An organic radical with 11 nuclei, in a field

An electron spin 1/2 has H = 400 Sᶻ + Σ A S·I (model values, MHz) with 2 × ¹H (I = 1/2, A = 12), 1 × ¹H (I = 1/2, A = 8), 4 × ²H (I = 1, A = 6) and 4 × ¹H (I = 1/2, A = −30). Bound the lowest energy E at M = Sᶻ + Σ Iᶻ = −5, 0 and 2.

Bounds are rounded outwards (lower ones down, upper ones up), and the pieces' minima and the coefficients in Hψ/ψ are rounded down. Gains and percentages come from the printed bounds.

A star of bonds has no sign problem, so by Perron–Frobenius each group's total spin K is maximal in the lowest state, K = (1, 1/2, 4, 2). Give each a piece A S·K + βSᶻ − μm, with m = Sᶻ + Kᶻ. These sum to H − μM if Σβ = 400 + 3μ, and then E ≥ μM + the sum of their minima. Their lower Breit–Rabi levels are −A/4 − μm − ½√(A²(K+½)² + 2Aβm + β²), or AK/2 ± β/2 − μm in the stretched states m = ±(K+½). With μ = 0, β = (168, 82, 150, 0) gives E ≥ −90.413 − 43.195 − 87.421 − 30.000 = −251.029 at every M.

Barta's bound is E ≥ min Hψ/ψ for any ψ > 0, with the off-diagonal elements made negative. View a group as 2K qubits with n up, and take ψ = Π zⁿ. To the diagonal energy, flip-flops add −Σ|A|z(2K − n)/2 with the electron up, and −Σ|A|n/(2z) with it down.

M = −5. The basis state Sᶻ = −1/2, Kᶻ = (1, 1/2, −4, −2) gives E ≤ −(400 + 12×1 + 8×1/2 − 6×4 + 30×2)/2 = −226. With μ = −4.16 the minima are:
  A = 12, β = 223, at m = 1/2: −3 + 2.08 − ½√(18² + 2676 + 223²) ≥ −115.734
  A = 8, β = 99.52, at m = 0: −2 − ½√(8² + 99.52²) ≥ −51.921
  A = 6, β = 82, at m = −9/2 (stretched): 12 − 41 − 18.72 ≥ −47.720
  A = −30, β = −17, at m = −5/2 (stretched): −30 + 8.5 − 10.4 ≥ −31.900
So E ≥ −115.734 − 51.921 − 47.720 − 31.900 + 20.8 = −226.475. With z = (20.55, 19.28, 2.485, 0.781), Hψ/ψ is at least:
  electron up, Σn = 2: −220.22 + 129.3n₁ + 81.12n₂ + 10.455n₃ − 3.285n₄, least at (0, 0, 0, 2): −226.79
  electron down, Σn = 3: −210 − 6.292n₁ − 4.208n₂ − 4.208n₃ − 4.207n₄, least at (2, 1, 0, 0): −226.792
So E ≥ −226.792 by Barta. Diagonalizing 24 states certifies [−226.239276, −226.239275], with ⟨Kᶻ⟩ ≈ (0.99, 0.49, −3.98, −2.00).

M = 0. The basis state Sᶻ = −1/2, Kᶻ = (1, 1/2, 1, −2) gives E ≤ −(400 + 12×1 + 8×1/2 + 6×1 + 30×2)/2 = −241. With μ = −2.98 the minima are:
  A = 12, β = 127.56, at m = 1/2: −3 + 1.49 − ½√(18² + 1530.72 + 127.56²) ≥ −68.827
  A = 8, β = 63, at m = 0: −2 − ½√(8² + 63²) ≥ −33.753
  A = 6, β = 213.4, at m = −1/2: −1.5 − 1.49 − ½√(27² − 1280.4 + 213.4²) ≥ −109.043
  A = −30, β = −12.9, at m = −5/2 (stretched): −30 + 6.45 − 7.45 ≥ −31.000
So E ≥ −68.827 − 33.753 − 109.043 − 31.000 = −242.623. With z = (12.98, 12.98, 12.98, 1), Hψ/ψ is at least:
  electron up, Σn = 7: −369.2 + 83.88n₁ + 55.92n₂ + 41.94n₃, least at (0, 0, 3, 4): −243.38
  electron down, Σn = 8: −210 − 6.463n₁ − 4.309n₂ − 3.232n₃, least at (2, 1, 5, 0): −243.395
So E ≥ −243.395 by Barta. Diagonalizing 60 states certifies [−241.65759, −241.65758], with ⟨Kᶻ⟩ ≈ (0.99, 0.49, 1.02, −2.00).

M = 2. The basis state Sᶻ = −1/2, Kᶻ = (1, 1/2, 3, −2) gives E ≤ −(400 + 12×1 + 8×1/2 + 6×3 + 30×2)/2 = −247. With μ = −2.8 the minima are:
  A = 12, β = 145, at m = 1/2: −3 + 1.4 − ½√(18² + 1740 + 145²) ≥ −77.576
  A = 8, β = 70.6, at m = 0: −2 − ½√(8² + 70.6²) ≥ −37.526
  A = 6, β = 188, at m = 3/2: −1.5 + 4.2 − ½√(27² + 3384 + 188²) ≥ −96.619
  A = −30, β = −12, at m = −5/2 (stretched): −30 + 6 − 7 ≥ −31.000
So E ≥ −77.576 − 37.526 − 96.619 − 31.000 − 5.6 = −248.321. With z = (13.91, 15.26, 20.68, 1), Hψ/ψ is at least:
  electron up, Σn = 9: −574.28 + 89.46n₁ + 65.04n₂ + 65.04n₃, least at (0, 1, 4, 4): −249.08
  electron down, Σn = 10: −210 − 6.432n₁ − 4.263n₂ − 3.146n₃, least at (2, 1, 7, 0): −249.149
So E ≥ −249.149 by Barta. Diagonalizing 55 states certifies [−247.49783, −247.49782], with ⟨Kᶻ⟩ ≈ (1.00, 0.49, 3.00, −2.00).

Each bound's distance from the upper end of E's enclosure, relative to that end's gain below the basis state. The last two bounds optimize a log ψ that is quadratic in the n's:
M | gain | pieces | Barta | quadratic, lower | quadratic, upper
−5 | 0.239275 | 98.5% | 231% | −226.23996 (0.29%) | −226.239250 (0.010%)
0 | 0.65758 | 147% | 264% | −241.727 (11%) | −241.65660 (0.15%)
2 | 0.49782 | 165% | 332% | −247.538 (8.1%) | −247.49718 (0.13%)